Li₃H⁹⁺ as a long rectangle, lowest π state: a lower bound from the local energy, built term by term

An electron moves around these fixed nuclei, with positions (x, y, z) in bohr:
  1: charge 1 at (1.58, 0.79, 0)
  2: charge 3 at (1.58, −0.41, 0)
  3: charge 3 at (−0.82, 0.79, 0)
  4: charge 3 at (−0.82, −0.41, 0)
E is the lowest level that is odd in z. In atomic units, without the constant repulsion between the nuclei, H = −∇²/2 + V, where V is the sum over the nuclei of −(charge)/(distance from the nucleus). The lowest such state is χ = z times a positive function, as it has no nodes beyond those that its symmetry forces. Since ∇²χ = 0, ∇²(χf) = χΔf, where Δf = ∇²f + 2∇χ·∇f/χ.
A variational calculation with many Gaussians gives E ≈ −4.8848 (computed). The task is to prove a lower bound without a basis set.

Terms that are alike share a coefficient, and are written as sums:
  Σ is over all the nuclei
  Σ_A is over nucleus 1
  Σ_B is over nucleus 2
  Σ_C is over nucleus 3
  Σ_D is over nucleus 4
  Σ_K is over the pair (1, 2), 1.2 apart
  Σ_L is over the pair (3, 4), 1.2 apart
  Σ_M is over the pair (1, 3), 2.4 apart
  Σ_N is over the pair (2, 4), 2.4 apart
  Σ_O is over the pair (1, 4), 2.7 apart
Inside a sum, a is the electron's distance from the first nucleus and b from the second. So |∇a| = 1 and Δa = 4/a, and c = ∇a·∇b is the cosine of the angle between the directions to the two nuclei. Also r² = x² + y² + z².

The local energy of φ = χ exp(−S) is
  W = Hφ/φ = V + ΔS/2 − |∇S|²/2.
For any state ψ of this symmetry, integration by parts gives ⟨ψ|H − W|ψ⟩ = ∫|∇ψ − ψ∇φ/φ|²/2 ≥ 0, so E ≥ inf W (Barta's inequality). Here S must be finite inside the region. It may have cusps, but no kink across a surface, which would add a delta function to W. W is concave in the coefficients of S, so optimizing them is a convex problem with one constraint for each configuration, and only a few constraints are active. Adding a multiple of f to S changes W at the rate Δf/2 − ∇S·∇f. It can raise the best bound by at most its coefficient times the sum of these rates, weighted by the active constraints' Lagrange multipliers. Limits are for ε → 0⁺. Where W diverges, the constraint is that its leading coefficient is not negative, and the rates are those of that coefficient. The rates use the printed coefficients. Multipliers and optimized values are only computed. The multipliers add up to 1, apart from those where W diverges, and negligible ones are left out. “Proved” means that W ≥ the bound was verified for all configurations by interval arithmetic on boxes, with 1/r as a coordinate far away, and with each pole bounded through its coefficient. Proved bounds are rounded down, and the gaps and their percentages come from the bounds and E as printed.

Start with S = α Σ_A(a) + β Σ_B(a) + γ Σ_C(a) + δ Σ_D(a), a product of orbitals on all the nuclei. W's poles at the nuclei must not be negative, so α ≥ 1/2, β ≥ 3/2, γ ≥ 3/2 and δ ≥ 3/2. But far away all the ∇a are parallel, so |∇S|² tends to at least 25, and the best bound is only −25/2. S needs each cusp only near its own nucleus.

Each new term comes from a scan of simple ones, with additive constants sized from the variational calculation. Every candidate in turn is added, with all the coefficients roughly optimized, and one is picked by how close its bound comes to the computed E, with a penalty for a long formula. The other candidates shown are sampled afterwards, favouring those that gain, but leaving out any that beat it or nearly tie. Pairs of the candidates shown are tried too, though some may be skipped. A pair is kept only if it looks clearly better than those tried that include the term picked and have no tiny coefficient. The search also tries dropping a term that it added earlier, or changing any additive constant in it. These tries are reported only when they are adopted.

Round 1. About 450 candidates are tried for a term ηf, including these:
  f = z²/(3 + r²)², Δf = 6/(3 + r²)² − 36z²/(3 + r²)³ + 24r²z²/(3 + r²)⁴.
  f = Σ_K(ln(a + b)), Δf = Σ_K(4/(a(a + b)) + 4/(b(a + b)) − 2(1 + c)/(a + b)²).
  f = Σ_L((a − b)²), Δf = Σ_L(20 − 8a/b − 8b/a − 4c).
  f = Σ_O(1/(a² + b²)), Δf = Σ_O(−20/(a² + b²)² + 8a²/(a² + b²)³ + 8b²/(a² + b²)³ + 16abc/(a² + b²)³).
  f = y²/√(0.3 + r²), Δf = −9y²/((0.3 + r²)√(0.3 + r²)) + 3r²y²/((0.3 + r²)²√(0.3 + r²)) + 2/√(0.3 + r²).
  f = ln(0.2 Σ_A(exp(−0.8a)) + Σ_B(exp(−0.8a)) + Σ_C(exp(−0.8a)) + Σ_D(exp(−0.8a))).
With all the coefficients optimized again:
  f | best η | bound
  z²/(3 + r²)² | no gain (meaning under about 1% of what is left to gain)
  Σ_K(ln(a + b)) | 0.25 | −11.19
  Σ_L((a − b)²) | −0.28 | −8.86
  Σ_O(1/(a² + b²)) | no gain
  y²/√(0.3 + r²) | no gain
  ln(0.2 Σ_A(exp(−0.8a)) + Σ_B(exp(−0.8a)) + Σ_C(exp(−0.8a)) + Σ_D(exp(−0.8a))) | −2.6 | −5.02
Keep ln(0.2 Σ_A(exp(−0.8a)) + Σ_B(exp(−0.8a)) + Σ_C(exp(−0.8a)) + Σ_D(exp(−0.8a))), so that S = α Σ_A(a) + β Σ_B(a) + γ Σ_C(a) + δ Σ_D(a) + η ln(0.2 Σ_A(exp(−0.8a)) + Σ_B(exp(−0.8a)) + Σ_C(exp(−0.8a)) + Σ_D(exp(−0.8a))).
With η = −2.6, δ = 0.28, γ = 0.24, β = 0.03 and α = 0.03, E ≥ −5.029 is proved, which leaves a gap of 0.14 to the computed E.
At the optimum, the active constraints are:
  (1) (−0.54, 0, 0.93), 1.1 from nucleus 4: multiplier 0.71
  (2) (−0.71, 1.34, 0), 0.56 from nucleus 3: multiplier 0.16
  (3) (−0.89, −1.02, 0), 0.61 from nucleus 4: multiplier 0.13

Round 2. About 440 candidates are tried for a term ζf, including these:
  f = ln(Σ(a)), for which, with m for the sum, ∇m = Σ((1)∇a), Δm = Σ(4/a) and Δf = Δm/m − |∇m|²/m².
  f = Σ_K(a/(3 + b)), Δf = Σ_K(4/(a(3 + b)) − 4a/(b(3 + b)²) − 2c/(3 + b)² + 2a/(3 + b)³).
  f = Σ_L(1/(1 + ab)), Δf = Σ_L(−4a/(b(1 + ab)²) − 4b/(a(1 + ab)²) − 2c/(1 + ab)² + 2a²/(1 + ab)³ + 2b²/(1 + ab)³ + 4abc/(1 + ab)³).
  f = Σ_M((a − b)²/(a + b)²), Δf = Σ_M(8(a − b)/(a(a + b)²) − 8(a − b)/(b(a + b)²) + 4(1 − c)/(a + b)² − 8(a − b)²/(a(a + b)³) − 8(a − b)²/(b(a + b)³) + 12(1 + c)(a − b)²/(a + b)⁴).
  f = √(3 + r²), Δf = 5/√(3 + r²) − r²/((3 + r²)√(3 + r²)).
  f = Σ_A(ln(1 + a²)), Δf = Σ_A(10/(1 + a²) − 4a²/(1 + a²)²).
  f = Σ_N(ab/(a + b)), Δf = Σ_N(4a/(b(a + b)) + 4b/(a(a + b)) + 2c/(a + b) − 2a(3 + c)/(a + b)² − 2b(3 + c)/(a + b)² + 4ab(1 + c)/(a + b)³).
With all the coefficients optimized again:
  f | rates at (1), (2), (3) | weighted sum | best ζ | bound
  ln(Σ(a)) | −0.00087, −0.17, −0.34 | −0.072 | −0.41 | −5.001
  Σ_K(a/(3 + b)) | −0.0070, 0.095, −0.20 | −0.016 | −0.71 | −5.017
  Σ_L(1/(1 + ab)) | 0.19, 0.12, 0.25 | 0.19 | 0.12 | −5.005
  Σ_M((a − b)²/(a + b)²) | 0.18, −0.21, 0.14 | 0.11 | 0.020 | −5.023
  √(3 + r²) | 0.29, −0.42, −0.28 | 0.10 | 1.0 | −4.946
  Σ_A(ln(1 + a²)) | −0.0018, 0.14, −0.79 | −0.082 | −0.22 | −5.014
  Σ_N(ab/(a + b)) | −0.047, −0.68, 0.34 | −0.098 | −0.11 | −5.019
Keep √(3 + r²), so that S = α Σ_A(a) + β Σ_B(a) + γ Σ_C(a) + δ Σ_D(a) + η ln(0.2 Σ_A(exp(−0.8a)) + Σ_B(exp(−0.8a)) + Σ_C(exp(−0.8a)) + Σ_D(exp(−0.8a))) + ζ√(3 + r²).
With ζ = 1.04, η = −3.3, δ = −0.16, γ = −0.17, β = −0.45 and α = −0.01, E ≥ −4.95 is proved, which leaves a gap of 0.065.
At the optimum, the active constraints are:
  (1) (−0.7, 0.1, 0.64), 0.83 from nucleus 4: multiplier 0.52
  (2) (−0.5, 0.5, 1.5), 1.6 from nucleus 3: multiplier 0.39
  (3) (2.17, −0.35, 0), 0.59 from nucleus 2: multiplier 0.09

Round 3. About 440 candidates are tried for a term κf, including these:
  f = Σ_O(1/(a² + b²)).
  f = Σ_K(ln(3 + ab)), Δf = Σ_K(4a/(b(3 + ab)) + 4b/(a(3 + ab)) + 2c/(3 + ab) − a²/(3 + ab)² − b²/(3 + ab)² − 2abc/(3 + ab)²).
  f = ln(Σ_A(exp(−1.5a)) + Σ_B(exp(−1.5a)) + 30 Σ_C(exp(−1.5a)) + Σ_D(exp(−1.5a))).
  f = z²/√(0.3 + r²), Δf = −9z²/((0.3 + r²)√(0.3 + r²)) + 3r²z²/((0.3 + r²)²√(0.3 + r²)) + 6/√(0.3 + r²).
  f = ln(Σ_A(exp(−1.5a)) + 5 Σ_B(exp(−1.5a)) + Σ_C(exp(−1.5a)) + Σ_D(exp(−1.5a))).
  f = Σ_C(√(1 + a²)), Δf = Σ_C(5/√(1 + a²) − a²/((1 + a²)√(1 + a²))).
With all the coefficients optimized again:
  f | rates at (1), (2), (3) | weighted sum | best κ | bound
  Σ_O(1/(a² + b²)) | −0.037, 0.095, 0.12 | 0.029 | 0.11 | −4.944
  Σ_K(ln(3 + ab)) | 0.14, −0.34, 0.34 | −0.029 | −0.34 | −4.939
  ln(Σ_A(exp(−1.5a)) + Σ_B(exp(−1.5a)) + 30 Σ_C(exp(−1.5a)) + Σ_D(exp(−1.5a))) | −1.3, 1.3, 0.34 | −0.14 | −0.15 | −4.928
  z²/√(0.3 + r²) | 0.042, −2.0, 1.3 | −0.64 | −0.0071 | −4.943
  ln(Σ_A(exp(−1.5a)) + 5 Σ_B(exp(−1.5a)) + Σ_C(exp(−1.5a)) + Σ_D(exp(−1.5a))) | −0.64, 1.6, −1.1 | 0.19 | 0.19 | −4.917
  Σ_C(√(1 + a²)) | 0.84, −0.64, −1.7 | 0.034 | 0.078 | −4.945
Keep ln(Σ_A(exp(−1.5a)) + 5 Σ_B(exp(−1.5a)) + Σ_C(exp(−1.5a)) + Σ_D(exp(−1.5a))), so that S = α Σ_A(a) + β Σ_B(a) + γ Σ_C(a) + δ Σ_D(a) + η ln(0.2 Σ_A(exp(−0.8a)) + Σ_B(exp(−0.8a)) + Σ_C(exp(−0.8a)) + Σ_D(exp(−0.8a))) + ζ√(3 + r²) + κ ln(Σ_A(exp(−1.5a)) + 5 Σ_B(exp(−1.5a)) + Σ_C(exp(−1.5a)) + Σ_D(exp(−1.5a))).
With κ = 0.2, ζ = 1, η = −3.77, δ = −0.19, γ = −0.218, β = −0.45 and α = −0.007, E ≥ −4.919 is proved, which leaves a gap of 0.034.
At the optimum, the active constraints are:
  (1) (−0.08, 0.2, 1.43), 1.7 from nuclei 3 and 4: multiplier 0.574
  (2) (−0.79, −0.28, 0.57), 0.59 from nucleus 4: multiplier 0.26
  (3) (−0.8, 0.7, 0.5), 0.51 from nucleus 3: multiplier 0.16
  (4) (1.9, −0.4, 0), 0.32 from nucleus 2: multiplier 0.006

Round 4. About 440 candidates are tried for a term νf, including these:
  f = Σ_B(ln(3 + a²)), Δf = Σ_B(10/(3 + a²) − 4a²/(3 + a²)²).
  f = Σ_K(b/(3 + a)), Δf = Σ_K(4/(b(3 + a)) − 4b/(a(3 + a)²) − 2c/(3 + a)² + 2b/(3 + a)³).
  f = Σ_C(√(1 + a²)).
  f = y²/(3 + r²)², Δf = 2/(3 + r²)² − 36y²/(3 + r²)³ + 24r²y²/(3 + r²)⁴.
  f = ln(Σ_A(exp(−2a)) + Σ_B(exp(−2a)) + 0.03 Σ_C(exp(−2a)) + Σ_D(exp(−2a))).
  f = Σ_N(ab/(0.3 + a + b)), Δf = Σ_N(4a/(b(0.3 + a + b)) + 4b/(a(0.3 + a + b)) + 2c/(0.3 + a + b) − 2a(3 + c)/(0.3 + a + b)² − 2b(3 + c)/(0.3 + a + b)² + 4ab(1 + c)/(0.3 + a + b)³).
With all the coefficients optimized again:
  f | rates at (1), (2), (3), (4) | weighted sum | best ν | bound
  Σ_B(ln(3 + a²)) | −0.095, 0.078, −0.063, 1.1 | −0.038 | −0.35 | −4.908
  Σ_K(b/(3 + a)) | −0.032, 0.025, −0.047, 0.88 | −0.014 | −0.48 | −4.912
  Σ_C(√(1 + a²)) | −0.62, 0.41, 1.4, −1.6 | −0.035 | no gain
  y²/(3 + r²)² | 0.037, 0.033, −0.044, 0.020 | 0.023 | 0.11 | −4.916
  ln(Σ_A(exp(−2a)) + Σ_B(exp(−2a)) + 0.03 Σ_C(exp(−2a)) + Σ_D(exp(−2a))) | 1.9, −3.3, −0.42, −6.3 | 0.13 | 0.0099 | −4.917
  Σ_N(ab/(0.3 + a + b)) | −0.38, 0.91, 0.051, 2.6 | 0.042 | 0.096 | −4.916
Keep Σ_B(ln(3 + a²)), so that S = α Σ_A(a) + β Σ_B(a) + γ Σ_C(a) + δ Σ_D(a) + η ln(0.2 Σ_A(exp(−0.8a)) + Σ_B(exp(−0.8a)) + Σ_C(exp(−0.8a)) + Σ_D(exp(−0.8a))) + ζ√(3 + r²) + κ ln(Σ_A(exp(−1.5a)) + 5 Σ_B(exp(−1.5a)) + Σ_C(exp(−1.5a)) + Σ_D(exp(−1.5a))) + ν Σ_B(ln(3 + a²)).
With ν = −0.35, κ = 0.2, ζ = 1, η = −3.8, δ = −0.203, γ = −0.225, β = −0.26 and α = −0.002, E ≥ −4.91 is proved, which leaves a gap of 0.025.
At the optimum, the active constraints are:
  (1) (−0.07, 0.16, 1.37), 1.7 from nuclei 3 and 4: multiplier 0.54
  (2) (−0.92, −0.27, 0.57), 0.60 from nucleus 4: multiplier 0.15
  (3) (−1.4, 0.8, 0), 0.58 from nucleus 3: multiplier 0.15
  (4) (−0.26, 0.04, 0), 0.72 from nucleus 4: multiplier 0.13
  (5) (2.4, −0.4, 0), 0.82 from nucleus 2: multiplier 0.03

Round 5. About 430 candidates are tried for a term τf, including these:
  f = ln(Σ_A(exp(−2a)) + Σ_B(exp(−2a)) + Σ_C(exp(−2a)) + 0.2 Σ_D(exp(−2a))).
  f = Σ_L(1/(a + b)), Δf = Σ_L(−4/(a(a + b)²) − 4/(b(a + b)²) + 4(1 + c)/(a + b)³).
  f = ln(Σ_A(exp(−3a)) + Σ_B(exp(−3a)) + Σ_C(exp(−3a)) + 0.03 Σ_D(exp(−3a))).
  f = Σ_B(ln(0.3 + a²)), Δf = Σ_B(10/(0.3 + a²) − 4a²/(0.3 + a²)²).
  f = xy/(3 + r²)², Δf = 24r²xy/(3 + r²)⁴ − 36xy/(3 + r²)³.
With all the coefficients optimized again:
  f | rates at (1), (2), (3), (4), (5) | weighted sum | best τ | bound
  ln(Σ_A(exp(−2a)) + Σ_B(exp(−2a)) + Σ_C(exp(−2a)) + 0.2 Σ_D(exp(−2a))) | 1.8, −0.81, −2.4, −1.9, 0.71 | 0.26 | 0.028 | −4.9039
  Σ_L(1/(a + b)) | 0.228, −0.182, 0.108, −0.823, 0.102 | 0.0081 | no gain
  ln(Σ_A(exp(−3a)) + Σ_B(exp(−3a)) + Σ_C(exp(−3a)) + 0.03 Σ_D(exp(−3a))) | 3.1, −0.59, −4.0, −3.1, 0.99 | 0.61 | 0.011 | −4.9031
  Σ_B(ln(0.3 + a²)) | −0.17, −0.27, −1.1, 1.8, −0.64 | −0.083 | −0.026 | −4.9075
  xy/(3 + r²)² | −0.0032, −0.059, 0.080, 0.0013, 0.0022 | 0.0017 | no gain
Keep ln(Σ_A(exp(−3a)) + Σ_B(exp(−3a)) + Σ_C(exp(−3a)) + 0.03 Σ_D(exp(−3a))), so that S = α Σ_A(a) + β Σ_B(a) + γ Σ_C(a) + δ Σ_D(a) + η ln(0.2 Σ_A(exp(−0.8a)) + Σ_B(exp(−0.8a)) + Σ_C(exp(−0.8a)) + Σ_D(exp(−0.8a))) + ζ√(3 + r²) + κ ln(Σ_A(exp(−1.5a)) + 5 Σ_B(exp(−1.5a)) + Σ_C(exp(−1.5a)) + Σ_D(exp(−1.5a))) + ν Σ_B(ln(3 + a²)) + τ ln(Σ_A(exp(−3a)) + Σ_B(exp(−3a)) + Σ_C(exp(−3a)) + 0.03 Σ_D(exp(−3a))).
With τ = 0.011, ν = −0.33, κ = 0.22, ζ = 1, η = −3.905, δ = −0.226, γ = −0.217, β = −0.276 and α = −0.004, E ≥ −4.9037 is proved, which leaves a gap of 0.019.

So far, S = −0.004 Σ_A(a) − 0.276 Σ_B(a) − 0.217 Σ_C(a) − 0.226 Σ_D(a) − 3.905 ln(0.2 Σ_A(exp(−0.8a)) + Σ_B(exp(−0.8a)) + Σ_C(exp(−0.8a)) + Σ_D(exp(−0.8a))) + √(3 + r²) + 0.22 ln(Σ_A(exp(−1.5a)) + 5 Σ_B(exp(−1.5a)) + Σ_C(exp(−1.5a)) + Σ_D(exp(−1.5a))) − 0.33 Σ_B(ln(3 + a²)) + 0.011 ln(Σ_A(exp(−3a)) + Σ_B(exp(−3a)) + Σ_C(exp(−3a)) + 0.03 Σ_D(exp(−3a)))
gives E ≥ −4.9037. The gap is 0.39% of the binding energy, −E.

The search went further. Those steps are left out, as each gained little or was not proved, but they did lead to a better bound. The best one proved is E ≥ −4.9016, which leaves a gap of 0.017, and comes from
  S = −0.01 Σ_A(a) − 0.251 Σ_B(a) − 0.218 Σ_C(a) − 0.2237 Σ_D(a) − 3.9 ln(0.2 Σ_A(exp(−0.8a)) + Σ_B(exp(−0.8a)) + Σ_C(exp(−0.8a)) + Σ_D(exp(−0.8a))) + 0.99√(3 + r²) + 0.22 ln(Σ_A(exp(−1.5a)) + 5 Σ_B(exp(−1.5a)) + Σ_C(exp(−1.5a)) + Σ_D(exp(−1.5a))) − 0.36 Σ_B(ln(3 + a²)) + 0.009 ln(Σ_A(exp(−3a)) + Σ_B(exp(−3a)) + Σ_C(exp(−3a)) + 0.03 Σ_D(exp(−3a))) + 0.01y²/(1 + r²).